Free energy of the spin-½ XXZ model on the CdSO₄ net with two types of bond at T = 10

The infinite CdSO₄ net has sites A and B in each cell (x,y,z). With a bare letter meaning cell 0, the bonds of type 1 are the translates of A–A(0,1,0), A–B and B–B(1,0,0); those of type 2 are the translates of A–B(0,0,−1). Each site has Pauli matrices X, Y, Z, and H is the sum of −XᵢXⱼ − YᵢYⱼ − 4 ZᵢZⱼ over bonds of type 1 and −(1/4) XᵢXⱼ − (1/4) YᵢYⱼ − ZᵢZⱼ over bonds of type 2. Bound f = −T ln tr e^(−H/T) per site.

Bounds are rounded outwards (lower ones down, upper ones up). Gaps and their scale Δ come from the printed numbers, and Δ is rounded up.

Cover the lattice with copies of a tile of N sites. The product of their Gibbs states gives Nf ≤ −T ln tr e^(−H_tile/T) + ⟨cut bonds⟩ (Gibbs–Bogoliubov).

The tile 1 = A, 2 = B has these levels, with Sᶻ = ΣZᵢ/2.
Sᶻ = 0: on ↑↓, ↓↑, [4, −2; −2, 4] gives 2, 6
Sᶻ = ±1: −4
The trace is 2e^(2/5) + e^(−1/5) + e^(−3/5) ≈ 4.3512, and the cut bonds average zero, so f ≤ −7.3522.

The tile 1 = A(0,−1,0), 2 = B(−1,0,0), 3 = A, 4 = B, repeated by (2,0,0), (1,1,0) and (0,0,1), has these levels.
Sᶻ = 0: on ↑↑↓↓, ↑↓↑↓, ↑↓↓↑, ↓↑↑↓, ↓↑↓↑, ↓↓↑↑, [4, 0, −2, −2, 0, 0; 0, −4, −2, 0, 0, 0; −2, −2, 12, 0, 0, −2; −2, 0, 0, 12, −2, −2; 0, 0, 0, −2, −4, 0; 0, 0, −2, −2, 0, 4] gives −4.279, 4 − 2√17, 2.430, 4, 4 + 2√17, 13.849
Sᶻ = ±1: on ↑↑↑↓, ↑↑↓↑, ↑↓↑↑, ↓↑↑↑, [4, −2, −2, 0; −2, 4, 0, −2; −2, 0, −4, 0; 0, −2, 0, −4] gives −1 − √13, 1 − √29, −1 + √13, 1 + √29
Sᶻ = ±2: −12
With them unrounded, the trace is 2e^(6/5) + 2e^(0.46) + 2e^(0.44) + e^(0.43) + e^(0.42) + … ≈ 20.5702, so f ≤ −7.5596.

These are the bounds from the tiles found to keep the most squared coupling, with times that leave out that search.
N | bonds kept | f ≤ | time
2 | 1 of 4 | −7.3522 | <0.01 s
4 | 3 of 8 | −7.5596 | <0.01 s
6 | 5 of 12 | −7.6278 | 0.01 s
8 | 8 of 16 | −7.7675 | 0.02 s
12 | 13 of 24 | −7.8360 | 1 s

Now order the sites by z, then y, then x, then letter. Give each a shield, a few earlier sites, and let h be its bonds to earlier sites. By strong subadditivity, f is at least the mean over sites of ⟨h⟩ − T[S(site and shield) − S(shield)]. Each term alone is at least −T ln λmax(R), where R is e^(−h/T) traced over the site.
A has the earlier neighbours A(0,−1,0), B(0,0,−1), and R has eigenvalues 2.097, 2.115, 2.269 (×2). Its shield then grows by B(−1,0,0), B(0,1,−1), B(0,2,−1).
B has the earlier neighbours A, B(−1,0,0), and R has eigenvalues 2.000, 2.063, 2.699 (×2). Its shield then grows by A(1,−1,0), B(1,0,−1), A(2,−1,0).
So −5 ln(2.269 × 2.699) gives f ≥ −9.07. The Markov entropy decomposition instead minimizes that mean over density matrices that agree wherever their images under H's symmetries overlap, with shields grown to k sites. Its gap to the best tiling's f ≤ −7.8360 is given relative to Δ = 1.46, the most that the best lower bound lets f lie below −T ln 2.
k | unknown averages | f ≥ | gap/Δ | time
2 | 10 | −8.9335 | 75% | 0.1 s
3 | 40 | −8.5063 | 46% | 0.2 s
4 | 136 | −8.4111 | 39% | 0.5 s
5 | 552 | −8.3842 | 38% | 3 s

These are some uncertified averages in the density matrices that attain those bounds, with a dash where none of them holds the sites.
average | k = 2 | k = 3 | k = 5
⟨XX⟩ on A, A(0,1,0) | 0.019 | 0.029 | 0.042
⟨ZZ⟩ on A, A(0,1,0) | 0.566 | 0.499 | 0.472
⟨XX⟩ on A, B | 0.020 | 0.049 | 0.032
⟨ZZ⟩ on A, B | 0.566 | 0.459 | 0.490
⟨XX⟩ on A, B(0,0,−1) | 0.007 | 0.009 | 0.014
⟨ZZ⟩ on A, B(0,0,−1) | 0.563 | 0.496 | 0.288
⟨ZZ⟩ on A, B(−1,0,0) | 0.991 | 0.360 | 0.378
⟨ZZ⟩ on A(0,−1,0), B(0,0,−1) | 0.991 | 0.964 | 0.353
⟨ZZ⟩ on A(0,−1,0), B(−1,0,0) | – | 0.507 | 0.494

For comparison, the high-temperature series −T ln 2 − (441/32)T⁻¹ + (193/32)T⁻² + (68971/1024)T⁻³ is no bound. It is set beside the bounds on f here.
T | k = 4 ≥ | tiles ≤ | series
40 | −28.069 | −27.966 | −28.066
20 | −14.557 | −14.335 | −14.529
10 | −8.412 | −7.836 | −8.182
5 | −6.622 | −5.121 | −5.442
5/2 | −6.501 | −4.490 | −1.970